A ring of 19 squares around 1/4 of a flux quantum

· A B C D ·
E F ○ ○ G ·
H I ○ J K L
M N ○ O P ·
· Q R S · ·

A flux f = 1/4 threads the hole ○, and the lettered unit squares are field-free, with Neumann walls. Bound the lowest eigenvalue λ₁ of the continuum magnetic Laplacian.

Bounds, including those on the difference between two levels, are rounded outwards (lower ones down, upper ones up). Gaps and that difference come from the printed bounds.

For an upper bound, let ψ have constant modulus, and let its phase change only across the strips from the hole to the outside: B, C, G and R of length 1; EF, HI, MN and OP of length 2; JKL and JOS of length 3. They cross at right angles in J and O, and add like resistors, to Σ1/length = 20/3, so λ₁ ≤ (π/2)²/(19×20/3) ≤ 0.0195.

From below, split ψ into its means on the squares and a remainder, which costs at least π². That gives 1/λ₁ ≤ 1/a + 1/π², where a is the lowest level of the squares' graph Laplacian, with the phase π/2 on QR. Less 0.0104, that matrix has these Gaussian pivots:

square | neighbours | diagonal | pivot
A | B F | 1.9896 | 1.990
B | A C | 1.9896 | 1.487
C | B D | 1.9896 | 1.317
D | C G | 1.9896 | 1.230
E | F H | 1.9896 | 1.990
F | A E I | 2.9896 | 1.674
G | D K | 1.9896 | 1.151
H | E I M | 2.9896 | 2.333
I | F H N | 2.9896 | 1.647
J | K O | 1.9896 | 1.990
K | G J L P | 3.9896 | 2.605
L | K | 0.9896 | 0.606
M | H N | 1.9896 | 1.367
N | I M Q | 2.9896 | 1.057
O | J P S | 2.9896 | 2.326
P | K O | 1.9896 | 0.603
Q | N R | 1.9896 | 1.019
R | Q S | 1.9896 | 1.009
S | O R | 1.9896 | 0.00094

All 19 are positive, so a > 0.0104 and λ₁ ≥ 0.0103. On Crouzeix–Raviart triangles of diameter h:

h | edges | Liu's bound | linear Ritz | gap/Ritz | time
1 | 130 | 0.0117 | 0.0150 | 22% | 10 ms
1/2 | 488 | 0.0125 | 0.0138 | 9.4% | 30 ms
1/4 | 1888 | 0.01287 | 0.01338 | 3.8% | 40 ms
1/8 | 7424 | 0.01301 | 0.01322 | 1.6% | 0.2 s

Given Liu's bound on a higher level, Lehmann–Goerisch with quartic elements encloses two.

f | graph bound | given | λ₁ | λ₂ | strips' bound
1/10 | 0.00167 | λ₃ ≥ 0.309 | 0.002110 to 0.002111 | 0.1452 to 0.1453 | 3π²/9500 ≤ 0.00312
1/5 | 0.00669 | λ₃ ≥ 0.34 | 0.008416 to 0.008417 | 0.1234 to 0.1236 | 3π²/2375 ≤ 0.0125
1/4 | 0.0103 | λ₃ ≥ 0.359 | 0.01311 to 0.01312 | 0.1110 to 0.1111 | 3π²/1520 ≤ 0.0195
3/10 | 0.0148 | λ₃ ≥ 0.379 | 0.01881 to 0.01883 | 0.09843 to 0.09845 | 27π²/9500 ≤ 0.0281
2/5 | 0.0262 | λ₃ ≥ 0.419 | 0.03303 to 0.03304 | 0.07443 to 0.07444 | 12π²/2375 ≤ 0.0499
9/20 | 0.0326 | λ₃ ≥ 0.434 | 0.04114 to 0.04115 | 0.06378 to 0.06379 | 243π²/38000 ≤ 0.0632
1/2 | 0.0377 | λ₃ ≥ 0.441 | 0.04683 to 0.04684 | 0.05724 to 0.05725 | 3π²/380 ≤ 0.0780

At f = 1/2 they avoid crossing by 0.0104 to 0.0105, and the lower quartic state has these probabilities, in percent and uncertified:

  · 3.2 1.2 0.1 0.4   ·
6.5 5.4   ○   ○ 1.9   ·
7.5 7.3   ○ 5.1 4.2 4.3
8.3 8.3   ○ 6.2 5.5   ·
  · 8.8 8.3 7.5   ·   ·